Stability against breakup of a biexciton with hole masses 3 and 1 and electron masses 5 and 1

Four point charges move in continuous three-dimensional space, with H = Σ pᵢ²/2mᵢ + Σᵢ<ⱼ qᵢqⱼ/rᵢⱼ and ħ = 1. Particles 1 to 4 have charges −1, +1, +1, −1 and masses 5, 3, 1, 1. E is the bottom of the spectrum, at zero total momentum. Labels such as 12 name groups of particles. Is there a bound state, and by how much?

All bounds are rounded outwards (lower ones down, upper ones up). Percentages come from the printed numbers and, except the first trial function's, are rounded down.

By the HVZ theorem the continuum starts at the lowest breakup into two fragments. A trial energy proves binding only against lower bounds on those. A fragment with no attraction counts as 0, and a pair with attraction −g/r and ν = 1/mᵢ + 1/mⱼ has −g²/(2ν). Triples are bounded below by a verified local energy (Barta) or by their pairs. Upper bounds come from Gaussians or from their own breakups. Rounded outwards:
12: g = 1, ν = 8/15, energy −0.9375
13: g = 1, ν = 1.2, energy [−0.416667, −0.416666]
24: g = 1, ν = 4/3, energy −0.375
34: g = 1, ν = 2, energy −0.25
123: [−0.939000, −0.937500], not shown to be below its pair 12
124: [−0.939010, −0.937500], not shown to be below its pair 12
134: [−0.417605, −0.416666], not shown to be below its pair 13
234: [−0.375825, −0.375000], not shown to be below its pair 24

The breakups are:
fragments | their charges | energy
12 + 34 | 0, 0 | −1.1875
124 + 3 | −1, +1 | [−0.939010, −0.937500]
123 + 4 | +1, −1 | [−0.939000, −0.937500]
13 + 24 | 0, 0 | [−0.791667, −0.791666]
134 + 2 | −1, +1 | [−0.417605, −0.416666]
234 + 1 | +1, −1 | [−0.375825, −0.375000]
14 + 23 | −2, +2 | 0
The lowest is 12 + 34.

A first trial function is exp(−Σ aᵢⱼrᵢⱼ²), with a₁₂ = 0.99, a₁₃ = 0.0013, a₂₄ = 0.0011, a₃₄ = 0.070 and the rest zero. Its kinetic energy is (3/2)Σaν ≈ (3/2)(0.99 × 8/15 + 0.0013 × 1.2 + 0.0011 × 4/3 + 0.070 × 2) ≈ 1.007. Each ⟨1/r⟩ is √(8/(πΩ)), where Ω is the pair's resistance in a network of conductances aᵢⱼ: Ω₁₂ = 1.009, Ω₁₃ = 419.9, Ω₁₄ = 421.0, Ω₂₃ = 419.9, Ω₂₄ = 421.1, Ω₃₄ = 14.17. The potential energy is −1.589 − 0.07787 + 0.07777 + 0.07787 − 0.07776 − 0.4239 ≈ −2.013. The total, about −1.006, is 15% short of −1.187500.

Sums of such Gaussians, with every aᵢⱼ locally optimized as a random search adds terms, under a growing cap on their widths, give in ball arithmetic the upper bounds U. Margins are relative, and rounded down.
Gaussians | U | margin below −1.187500 | seconds
1 | −1.0049 | −15.4% | 0.06
3 | −1.1484 | −3.30% | 0.2
8 | −1.1830 | −0.379% | 0.6
20 | −1.186859 | −0.0540% | 1.4
60 | −1.187389 | −0.00935% | 3.2
200 | −1.187445 | −0.00464% | 12
With one Gaussian, this search didn't improve on the function above.

The best U stays 5.5×10⁻⁵ above the fragments' upper bound, with ⟨r₂₃⟩ = 120 in the last trial state. So no binding is found, though these bounds don't exclude it. A separate splitting of H into triples gives E ≥ −1.2273, so the binding energy is at most 0.0398.